Gap of a frustration-free condensate with 4 modes

N bosons with annihilators a, b, c, d have the Hamiltonian H/N, where H = B₁†B₁ + B₂†B₂ + B₃†B₃ + 2B₄†B₄ + B₅†B₅ + B₆†B₆ and
B₁ = a² − 2ad
B₂ = ab − 2c²
B₃ = ac − 2bc
B₄ = ad − 2b²
B₅ = bc − bd
B₆ = c² − d²
Bound the least nonzero level Δ as N → ∞.

All bounds are rounded outwards (lower ones down, upper ones up). The percentage width comes from the printed bounds.

H is a sum of positive terms hᵢⱼ, one for each pair of particles. On monomials in the creation operators it acts by differentiation, and is an integer matrix. Two particles: H = [[2,−2,0], [−4,6,−8], [0,−4,16]] on a²,ad,b²; H = [[1,−4,0], [−2,10,−2], [0,−2,2]] on ab,c²,d²; H = [[1,−2,0], [−2,5,−1], [0,−1,1]] on ac,bc,bd; and H = 0 on any other pair. So a pair term has norm at most 18.634.

Upper bounds. A condensate φ on which every B vanishes has zero energy. Move one boson to an eigenvector of the weighted sum of ∇B∇Bᵀ/|φ|². That state is an eigenstate of H/N up to an error of order 1/√N, so each nonzero eigenvalue x is at least Δ. For example, by amplitudes a:b:c:d,
2:1:1:1 has [[8,−8,−4,−4], [−8,40,−8,−16], [−4,−8,21,−5], [−4,−16,−5,29]]/7, x(x − 4)(49x² − 490x + 928) = 0, so Δ ≤ (35 − 3√33)/7 ≤ 2.539.

Lower bounds. H² sums products of pair terms that coincide (≥ 0), share one particle (T) or are disjoint (R ≥ 0). If T + tR ≥ κH for n particles and some fixed t, averaging over the n-subsets of N particles gives T + tR(n − 3)/(N − 3) ≥ κH(N − 2)/(n − 2). For large N the left side is at most H², so Δ ≥ κ/(n − 2).

Lower bounds on Δ as n grows. Knabe's version uses only the n-particle gap ε and the pair term's norm, and the other columns are κ/(n − 2):
n | largest matrix | gap ε of H ≥ | Knabe (ε − 18.634)/(n − 2) | t = 0 | t = 1 | t = 100 | seconds
3 | 20 | 0.2965 | none | fails (≈ −4.1) | fails (≈ −4.1) | fails (≈ −4.1) | 0.02
4 | 35 | 0.7295 | none | fails (≈ −2.4) | fails (≈ −2.0) | 0.226 | 0.02
5 | 56 | 1.294 | none | fails (≈ −1.7) | fails (≈ −1.2) | 2.32 | 0.03
7 | 120 | 2.82 | none | fails (≈ −1.0) | fails (≈ −0.29) | 2.494 | 0.05
10 | 286 | 6.125 | none | fails (≈ −0.53) | 0.366 | 2.520 | 0.3

So 2.520 ≤ Δ ≤ 2.539, a width of 0.75% of the upper bound. A worst state (uncertified) at n = 10, t = 100 has mean composition 55:14:16:15%, against 57.1:14.3:14.3:14.3% for the best condensate above.